Temple's bound for an excited level of the bare nuclei of H₃S⁺ with one electron, SH₃¹⁸⁺

Nucleus 1 (charge 16) is at (0,0,0); nuclei 2–4 (charge 1) are at height z = −1.35, 2.15 from the z axis, at azimuths 0°, 120° and 240°. They are held fixed. An electron in ℝ³, at distances r₁, …, r₄ from them, has H = −½Δ − 16/r₁ − 1/r₂ − 1/r₃ − 1/r₄ in atomic units. We enclose the lowest level E that transforms like sin 3φ (φ is the azimuth) under C₃v, about the centroid, from a trial function's mean ⟨H⟩ and variance σ².

Bounds are rounded outwards (lower ones down, upper ones up), and gaps come from the printed numbers. Each basis's ⟨H⟩ and Eckart's numerator are rounded up, and ρ and Eckart's denominator down.

The point group C₃v makes the sites within {2–4} equivalent. The distances, which the sums use unrounded, are
site | to 1 | to 2 | to 3 | to 4 | others' charge/distance, summed
1 | 0 | 2.54 | 2.54 | 2.54 | 1.18
2 | 2.54 | 0 | 3.72 | 3.72 | 6.84

All trial functions below have E's symmetry. If ρ is at most the next level of that symmetry, then ⟨(H−E)(H−ρ)⟩ ≥ 0, so E ≥ ⟨H⟩ − σ²/(ρ − ⟨H⟩) once ⟨H⟩ < ρ. Birman–Schwinger with N Sturmian shells on each of the 4 sites and a bounded tail certifies these floors under the first three such levels:
N | lowest | second | third | time
2 | −21.2 | −20.1 | −20.1 | 5 ms
4 | −10.6 | −8.41 | −7.74 | 8 ms
6 | −9.85 | −6.87 | −6.64 | 10 ms
8 | −9.50 | −6.64 | −6.38 | 20 ms
12 | −9.26 | −6.50 | −6.21 | 0.1 s
19 | −9.196 | −6.447 | −6.161 | 3.3 s
So take ρ = −6.45.

Now give each site Gaussians with exponents 0.15×2.5ʲ, j = 0–16 for p, 0–7 for d and 2–5 for f, and keep their combinations of that symmetry; the interval integrals take 1.3 s. Temple uses the Ritz vector, and Lehmann's bound is Temple's maximized over the basis, which grows in j or in angular momentum, whichever gives the smaller σ². The split is the percentage of σ² within 0.03 of a site, from 0.03 to 0.3, and beyond 0.3 (uncertified).
basis | size | ⟨H⟩ | σ² ≤ | split | Temple | Lehmann | its gap/(−E)
p, j≤4 | 5 | −5.434 | 1.53 | <1/<1/100 | none | none | –
p, j≤6 | 7 | −5.434 | 1.56 | <1/1/99 | none | none | –
p, j≤8 | 9 | −5.434 | 1.58 | <1/2/98 | none | none | –
p, j≤11 | 12 | −5.434 | 1.59 | <1/3/97 | none | none | –
p, j≤16 | 17 | −5.434 | 1.60 | 1/2/97 | none | none | –
pd, j≤16 | 33 | −6.203 | 2.32 | <1/3/97 | none | none | –
pdf, j≤16 | 49 | −9.1799 | 0.104 | <1/24/76 | −9.218 | −9.211 | 0.34%
In the last row Temple's bound is 0.104/2.73 ≈ 0.038 under ⟨H⟩, and doesn't beat the Sturmian floor −9.196.

Leaving out some of the 49 functions moves the two unrounded bounds as follows:
left out | ⟨H⟩ rises by | Lehmann falls by
j>8 | 2.4×10⁻⁸ | 2.4×10⁻⁸
exponents up to 0.375 | 5.7×10⁻⁵ | 0.00090
d | 0.00026 | 0.00092
f | 3.0 | no bound is left
those on {1} | 2.4 | 6.9
those on {2–4} | 0.00080 | 0.0020

The second level's floor from N = 2, −20.1, is under E itself and can't serve as ρ. With ρ = −8.41 from N = 4, Temple's last gap would be 0.14 in place of 0.038. Lehmann's method with two levels under ρ = −6.17 gives E ≥ −9.753, no gain. Its floor for the second level of this symmetry is no better than the Sturmian one, which, with the second Ritz value, puts that level in [−6.45, −6.28], which is [2.72, 2.92] above E. By Eckart's inequality, at most (⟨H⟩ − E)/(ρ − E) ≤ 0.017/2.74 ≤ 0.0063 of the last Ritz vector's squared norm lies outside the true state. Altogether −9.196 ≤ E ≤ −9.1799.